The monomer–dimer gas on the triangular lattice with two types of bond

The infinite triangular lattice has sites A, B and C in each cell (r₁,r₂). With a bare letter meaning cell 0, the bonds of type 1 are the translates of A–B(−1,0), A–B(0,−1), A–C, A–C(0,−1), B–C and B–C(1,0); those of type 2 are the translates of A–B, A–C(1,−1) and B–C(1,−1). Dimers cover bonds, no two sharing a site, with activity 2z on type 1 and z on type 2, where z = 1. Bound the pressure p = lim (ln Z)/N per site.

Bounds are rounded outwards (lower ones down, upper ones up). Gaps and percentages come from the printed numbers.

By Heilmann–Lieb the matching polynomial's roots are real, with squares x ≤ 4×9 = 36, as a path continues along bonds of total weight at most 9. So p is the mean of g(x) = ½ ln(1 + x), whose derivatives alternate in sign. By Godsil, ⟨xᵏ⟩ counts closed walks of length 2k on the tree of self-avoiding paths, each outward step weighted by its activity over z.

From any site, the paths of 1, 2, … steps weigh 10, 82, 616, 4536, 32960, and the closed walks of 2, 4, … steps 10, 10² + 4×2×8 + 2×9 = 182, 10³ + 2×10×82 + 4×2×8² + 2×9² + 616 = 3930, then 92054 and 2261210.
With six rings of 3 bonds per cell, of total weight 29, the mean first departs from that on the tree of all non-reversing paths at k = 3: 3988 − 6×29/3 = 3930.

For k = 0, 1, …, the moments mₖ = ⟨xᵏ⟩ begin 1, 10, 182, 3930, 92054, 2261210, 57302198, 1484385626. The means of (36 − x)xᵏ begin 26, 178, 2622, 49426, 1052734, 24101362.

A Gauss, Radau or Lobatto rule replaces the spectrum by a few weighted nodes with the same moments up to order K, fixing none, one or both ends of x's range as nodes. The others are the roots of a polynomial that is orthogonal under the weight which vanishes at those ends. The rule integrates a Hermite interpolant of g, whose remainder has one sign, so rules with a node at 0 give lower bounds and the others upper bounds.
K = 1: Lobatto gives (13/18) g(0) + (5/18) g(36), so p ≥ 0.501.
   Gauss gives g(10), so p ≤ 1.199.
K = 2: Radau gives (41/91) g(0) + (50/91) g(91/5), so p ≥ 0.811.
   Radau gives (338/379) g(89/13) + (41/379) g(36) ≈ 0.919 + 0.195, so p ≤ 1.114.
K = 3: Lobatto gives 0.3866 g(0) + 0.56813 g(1311/89) + 0.04531 g(36) ≈ 0 + 0.7828 + 0.0818, so p ≥ 0.864.
   Gauss, from the roots of 41x² − 1055x + 3088, gives 0.6509 g(3.368) + 0.3491 g(22.36) ≈ 0.480 + 0.550, so p ≤ 1.030.
K = 4: Radau, from the roots of 193x² − 6415x + 40904, gives 0.2904 g(0) + 0.4666 g(8.603) + 0.24299 g(24.635) ≈ 0 + 0.5277 + 0.3941, so p ≥ 0.921.
   Radau, from the roots of 4561x² − 102295x + 240368, gives 0.5893 g(2.667) + 0.3914 g(19.76) + 0.01925 g(36) ≈ 0.383 + 0.594 + 0.035, so p ≤ 1.012.
K = 5: Lobatto, from the roots of 30046x² − 902995x + 4958423, gives 0.2631 g(0) + 0.4441 g(7.231) + 0.28468 g(22.823) + 0.008096 g(36) ≈ 0 + 0.46806 + 0.45131 + 0.01462, so p ≥ 0.933.
   Gauss, from the roots of 44x³ − 1789x² + 17727x − 24592, gives 0.47110 g(1.6513) + 0.34888 g(13.029) + 0.1800 g(25.98) ≈ 0.2297 + 0.4607 + 0.2966, so p ≤ 0.987.
K = 6: Radau, from the roots of 41499x³ − 1993993x² + 26912962x − 88191554, gives 0.2141 g(0) + 0.37533 g(4.834) + 0.27106 g(16.39) + 0.13955 g(26.83) ≈ 0 + 0.331 + 0.387 + 0.232, so p ≥ 0.950.
   Radau, from the roots of 2348325x³ − 88233227x² + 783559040x − 930549976, gives 0.4368 g(1.400) + 0.34447 g(11.446) + 0.21534 g(24.727) + 0.003357 g(36) ≈ 0.1912 + 0.4343 + 0.3497 + 0.0061, so p ≤ 0.982.

Gaps are relative to the last row's midpoint, p ≈ 0.964, and K = 9 is skipped.
K | p ≥ | p ≤ | gap/p
6 | 0.950 | 0.982 | 3.3%
7 | 0.953 | 0.973 | 2.1%
8 | 0.959 | 0.971 | 1.2%
10 | 0.9624 | 0.9671 | 0.49%
11 | 0.9629 | 0.9659 | 0.31%
These rules and 11 exact moments took 1 s. The Mayer series begins 5 − 91/2 + 655 − 46027/4 ≈ −10892, with growing terms. Over a range of z, K = 8 gives:
z | p ≥ | p ≤
1/4 | 0.51274 | 0.51321
1/2 | 0.7208 | 0.7239
1 | 0.959 | 0.971
2 | 1.218 | 1.250
4 | 1.490 | 1.555
10 | 1.861 | 1.983

The covered share of the sites is ρ = ⟨zx/(1 + zx)⟩. Its derivatives in x alternate too, and the rules without the top node are Padé approximants. These are the first few.
ρ ≤ 10z/(1 + 10z) ≤ 0.9091
ρ ≥ 50z/(5 + 91z) ≥ 0.5208
ρ ≤ (410z + 3088z²)/(41 + 1055z + 3088z²) ≤ 0.8361
ρ ≥ (1930z + 29024z²)/(193 + 6415z + 40904z²) ≥ 0.6514
ρ ≤ (440z + 9882z² + 24592z³)/(44 + 1789z + 17727z² + 24592z³) ≤ 0.7908
K = 11 gives 0.733 ≤ ρ ≤ 0.747. The Bethe approximation, which ignores rings, gives p ≈ 0.9698, and that lies 0.40% of p above the upper bound.